A strict-correlation bound on the ground state of two electrons hopping on 8 sites of a square lattice

A finite lattice model has two spin-polarized electrons, at most one per site. The sites are A (0,0), B (1,0), C (2,0), D (0,1), E (1,1), F (2,1), G (0,2), H (1,2):

  A B C
  D E F
  G H

The Coulomb pair energy 60/r is rounded to w = 60, 42, 30, 27, 21 at squared distances r² = 1, 2, 4, 5, 8. With n_i counting the particles on site i, the Hamiltonian is Ĥ = T + W, where W is the total repulsion and T hops with amplitude −t = −10 along the bonds AB, AD, BC, BE, CF, DE, DG, EF, EH, GH. E₀ is its lowest eigenvalue.

Bounds are rounded outwards (lower ones down, upper ones up). Gaps come from the printed numbers.

The pair energies are
   B  C  D  E  F  G  H
A 60 30 60 42 27 30 27
B    60 42 60 42 27 30
C       27 42 60 21 27
D          60 30 60 42
E             60 42 60
F                27 42
G                   60

Upper bounds. Without hopping, the best configuration (list of occupied sites) is CG, with repulsion 21, so E₀ ≤ 21. A trial vector from diagonalizing 28 states gives E₀ ≤ −7.93, with ⟨n⟩ = A 0.08, B 0.24, C 0.47, D 0.24, E 0.10, F 0.20, G 0.47, H 0.20. Gaps are relative to the 28.93 that hopping gains.

Lower bounds. For any potential u, Ĥ = (T + Σ u_i n_i) + (W − Σ u_i n_i). The first part describes free fermions, and is at least the sum of its lowest filled levels, which are rounded down here. The second is classical, and is at least its minimum over the 28 configurations.
1. Take u = 0. The filled levels sum to −26.77 − 14.15 = −40.92. The classical minimum is 21, at CG. So E₀ ≥ −19.92 (gap 41%).
2. Take the mean field of the trial occupations, Σ_{j≠i} w_ij ⟨n_j⟩, rounded and shifted: u = (17, 21, 0, 21, 41, 20, 0, 20). The filled levels sum to −10.44 − 7.22 = −17.66. The classical minimum is 42 − 58 = −16, at AE. So E₀ ≥ −33.66 (gap 89%).
3. Maximize over u, which is Kohn–Sham theory with the strictly correlated functional, and round: u = (2, 6, 0, 6, 19, 3, 0, 3). The filled levels sum to −20.38 − 12.13 = −32.51. The classical minimum is 42 − 21 = 21, at AE (tied with BG, BH, CD, CG and DF). So E₀ ≥ −11.51 (gap 12%).

Before u is rounded, mixtures of the free ground states and of the classical minima share one density, A 0.13, B 0.25, C 0.41, D 0.25, E 0.13, F 0.22, G 0.41, H 0.22 (uncertified; rounding makes them total 2.02). The determinant of the filled levels is itself a trial state, with energy at most −6.5. The gap of 3.58 has two sources: the trial vector lies 0.95 above step 3's sum of levels and 2.63 above its classical minimum. Eight of the vector's likeliest configurations are
configuration | repulsion W | Σu | W − Σu above its minimum | probability
CG | 21 | 0 | 0 | 0.200
BG | 27 | 6 | 0 | 0.124
CD | 27 | 6 | 0 | 0.124
CH | 27 | 3 | 3 | 0.088
FG | 27 | 3 | 3 | 0.088
BH | 30 | 9 | 0 | 0.063
DF | 30 | 9 | 0 | 0.063
BD | 42 | 12 | 9 | 0.039

Changing the hopping, with u optimized anew and each gap relative to that hopping's gain:
t | E₀ ≥, with u = 0 | E₀ ≥, best u | E₀ ≤ | gap
1 | 16.9 | 20.128 | 20.354 | 35%
3 | 8.7 | 14.80 | 16.13 | 27%
10 | −20.0 | −11.51 | −7.93 | 12%
30 | −101.8 | −92.06 | −87.11 | 4.6%
100 | −388.1 | −377.85 | −372.27 | 1.4%